A spin-6 Bose gas with collision energies 2, 5, 0, 5, 3, 7, 1: bounds for all particle numbers

N bosons of spin f = 6 share one spatial mode, so each has 13 states. With n_F the number of pairs of total spin F = 0, 2, 4, 6, 8, 10, 12,
H = 2 n₀ + 5 n₂ + 5 n₆ + 3 n₈ + 7 n₁₀ + n₁₂.
Bound the ground-state energy E_N for every N, and the energy per pair e = lim 2E_N/N².

After allowing for any numerical error, bounds are rounded outwards (lower ones down, upper ones up), and the certificate's constant and x_F terms down. Gaps and percentages come from the printed numbers.

The energy per pair is linear in the fractions x_F of pairs with each F, and any condensate bounds it from above. In one Zeeman state the x_F are squared Clebsch–Gordan coefficients, and the energies are about 1 for |6⟩, 3.870 for |5⟩, 3.187 for |4⟩, 3.601 for |3⟩, 2.723 for |2⟩, 3.215 for |1⟩ and 3.059 for |0⟩. The lowest has x = (0, 0, 0, 0, 0, 0, 1). Among all superpositions of two Zeeman states, the following have the two lowest interior minima. The state √p |3⟩ + √(1 − p) |1⟩ has at most 3.60051 p² + 3.21466 (1 − p)² + 2.58030 p(1 − p), which is at most 2.3401 at p = 0.454. The state √p |2⟩ + √(1 − p) |0⟩ has at most 2.72344 p² + 3.05916 (1 − p)² + 4.85936 p(1 − p), which is at most 2.6300 at p = 0.682. A search over all 13 amplitudes finds nothing below the best of these, so e ≤ 1.0000, with x ≈ (0, 0, 0, 0, 0, 0, 1.000).

For k = 1, …, 12, the rank-k multipole's square, N + 2 Σ R_k(F) n_F with the 6j symbol R_k(F) = 13{6 6 F; 6 6 k}, isn't negative. So G_k = Σ R_k(F) x_F ≥ −1/(N − 1), which tends to 0. Minimizing over the x_F under such conditions bounds e from below. Start from e ≥ 0 at x₄ = 1, and each time impose the violated one that gains most. Only the closest runners-up are named.
1. G₉ = (−9044 x₀ + 4522 x₂ − 3192 x₄ + 1505 x₆ + 2762 x₈ + 349 x₁₀ + 4 x₁₂)/9044 is −6/17 there. Imposing G₉ ≥ 0 gives e ≥ 0.9987, at x₄ = 1/799 and x₁₂ = 798/799. In its place, G₇ (which was −0.065) would give 0.7924, G₄ (which was −0.37) would give 0.5369 and G₁ (which was −0.76) would give 0.4705.
All 12 now hold. As Σ x_F = 1,
2 x₀ + 5 x₂ + 5 x₆ + 3 x₈ + 7 x₁₀ + x₁₂ ≥ 0.99874 + 2.83 G₉ + 3.83126 x₀ + 2.58626 x₂ + 3.53032 x₆ + 1.13698 x₈ + 5.89205 x₁₀,
so for every N, 0.99874 N(N − 1) − 2.83 N ≤ 2E_N ≤ N(N − 1). This certificate is rounded.

Unrounded, the best condensate has, for k ≤ 8, G₁ ≈ 0.86, G₂ ≈ 0.63, G₃ ≈ 0.39, G₄ ≈ 0.21, G₅ ≈ 0.092, G₆ ≈ 0.034, G₇ ≈ 0.010, G₈ ≈ 0.0024. Its excess of 0.00126 over 0.99874 comes from the certificate's terms (multiplier times value in the unrounded state), led by 2.83·0.000442 for G₉ (99%). The other 1% is rounding.

Any q of the bosons have at least the q-particle ground energy, so that energy per pair also bounds e. It can be taken for the plain H, or after subtracting the best multiples of the G_k.
q | levels | e ≥, plain | e ≥, with G_k | gap | time
2 | 7 | 0.0000 | 0.9987 | 0.053% | 1 ms
3 | 25 | 0.9999 | 0.9999 | 0.0041% | 30 ms
4 | 86 | 0.9999 | 0.9999 | 0.0041% | 70 ms
6 | 676 | 0.9999 | 0.9999 | 0.0041% | 0.5 s
Gaps are shares of 45/13 − 1.0000, the gain over the mean pair energy. So 0.9999 ≤ e ≤ 1.0000, with the lower bound from the row q = 3, whose own certificate isn't printed.

At finite N, the bounds on E_N are:
N | ≥ (same certificate) | ≥ (linear program at this N) | ≤ (diagonalization) | ≤ (condensate)
4 | 0.3 | 1.5 | 6.0 | 6.0
5 | 2.9 | 3.1 | 10.0 | 10.0
6 | 6.4 | 6.4 | 15.0 | 15.0
8 | 16.6 | 16.6 | 28.0 | 28.0
9 | 23.2 | 23.2 | 36.0 | 36.0